Four polarized electrons on a sphere around a monopole

Four polarized electrons move on a continuous sphere of radius R = 2 bohr, pierced evenly by six flux quanta (all Landau levels, no Zeeman term). In units of R and ħ²/mR², and with kinetic momenta π, H = Σ½πᵢ² + ΣV over six pairs, with V = 2/r along the chord r. E is the lowest level with L = 0.

Bounds are rounded outwards (lower ones down, upper ones up). Gaps come from the printed numbers.

Shells l = 3, 4, 5, 6, … have energies 1.5, 5.5, 10.5, 16.5, … This symmetry first occurs in the configuration (3)⁴, and has 1, 1, 3, 2, 3, 1, 1, … multiplets at kinetic energies 6, 10, 14, 18, 19, 21, 22, … So r ≤ 2 gives E ≥ 6 + 6 × 1 = 12.

In Legendre polynomials 1/r = ΣPₖ and r = 4/3 − (4/5)P₁ − (4/21)P₂ − (4/45)P₃ − (4/77)P₄ − … By exchange symmetry and angular momentum J, that state and the first of some other symmetries have these numbers of pairs.
pair | J | ⟨1/r⟩ = ⟨P₀⟩ + ⟨P₁⟩ + … | ⟨r⟩ | L = 0 | L = 2 | L = 3 | L = 4
(3)², antisymmetric | 1 | 1 − 11/16 + 5/16 − 1/12 + 1/132 + … = 315/572 | 119/65 | 3/7 | 12/7 | 9/14 | 17/14
(3)², antisymmetric | 3 | 1 − 3/8 − 5/72 + 1/12 − 1/132 + … = 1615/2574 | 1.6397 | 4 | 5/3 | 3 | 5/3
(3)², antisymmetric | 5 | 1 + 3/16 − 25/144 − 1/12 − 17/1452 + … ≈ 0.91833 | 1.2244 | 11/7 | 55/21 | 33/14 | 131/42
For L = 0, first order is 6 + 2 × (0.2360 + 2.5097 + 1.4431), so E ≤ 14.378. Bazley's V ≥ Π(ΠV⁻¹Π)⁻¹Π, with Π projecting on this configuration, puts 1/⟨r⟩ for ⟨1/r⟩, giving 6 + 2 × (0.2341 + 2.4395 + 1.2834) ≈ 13.914, but the untouched levels start at 10, so only that much is proved.

Projecting V + c on all products under a kinetic cut leaves the others above cut − 6c. For example 1/(V + 2.9) ≈ 0.219 − 0.0590P₁ − 0.0347P₂ − 0.0228P₃ − … Against Rayleigh–Ritz there, relative to the Coulomb shift 8.28:
cut | multiplets | c | lower | upper | gap | time
14 | 2 | 0 | 14.000 | 14.318 | 3.8% | 30 ms
19 | 7 | 0.7 | 14.239 | 14.289 | 0.60% | 90 ms
24 | 15 | 1.6 | 14.260 | 14.283 | 0.28% | 0.26 s
32 | 31 | 2.9 | 14.2713 | 14.2792 | 0.095% | 1.7 s
At the last cut c = 0 would give 14.2661. Altogether 14.2713 ≤ E ≤ 14.2792. In the trial state's main configurations, the projected (and trial) state has weight 0.985 (0.984) in (3)⁴, 0.011 (0.012) in (3)³(4) and 0.003 (0.003) in (3)²(4)², and its pairs average P₁ ≈ −0.256 (−0.256), P₂ ≈ −0.102 (−0.103) and P₃ ≈ 0.046 (0.046).

The same method encloses those other symmetries' lowest levels.
symmetry | first in | first order | lowest level | against E
L = 2 | (3)⁴ | 6 + 2 × (0.9441 + 1.0457 + 2.4052) ≈ 14.790 | [14.660, 14.684] | 0.3808 to 0.4127 above
L = 3 | (3)⁴ | 6 + 2 × (0.3540 + 1.8823 + 2.1646) ≈ 14.802 | [14.633, 14.653] | 0.3538 to 0.3817 above
L = 4 | (3)⁴ | 6 + 2 × (0.6687 + 1.0457 + 2.8643) ≈ 15.157 | [14.933, 14.959] | 0.6538 to 0.6877 above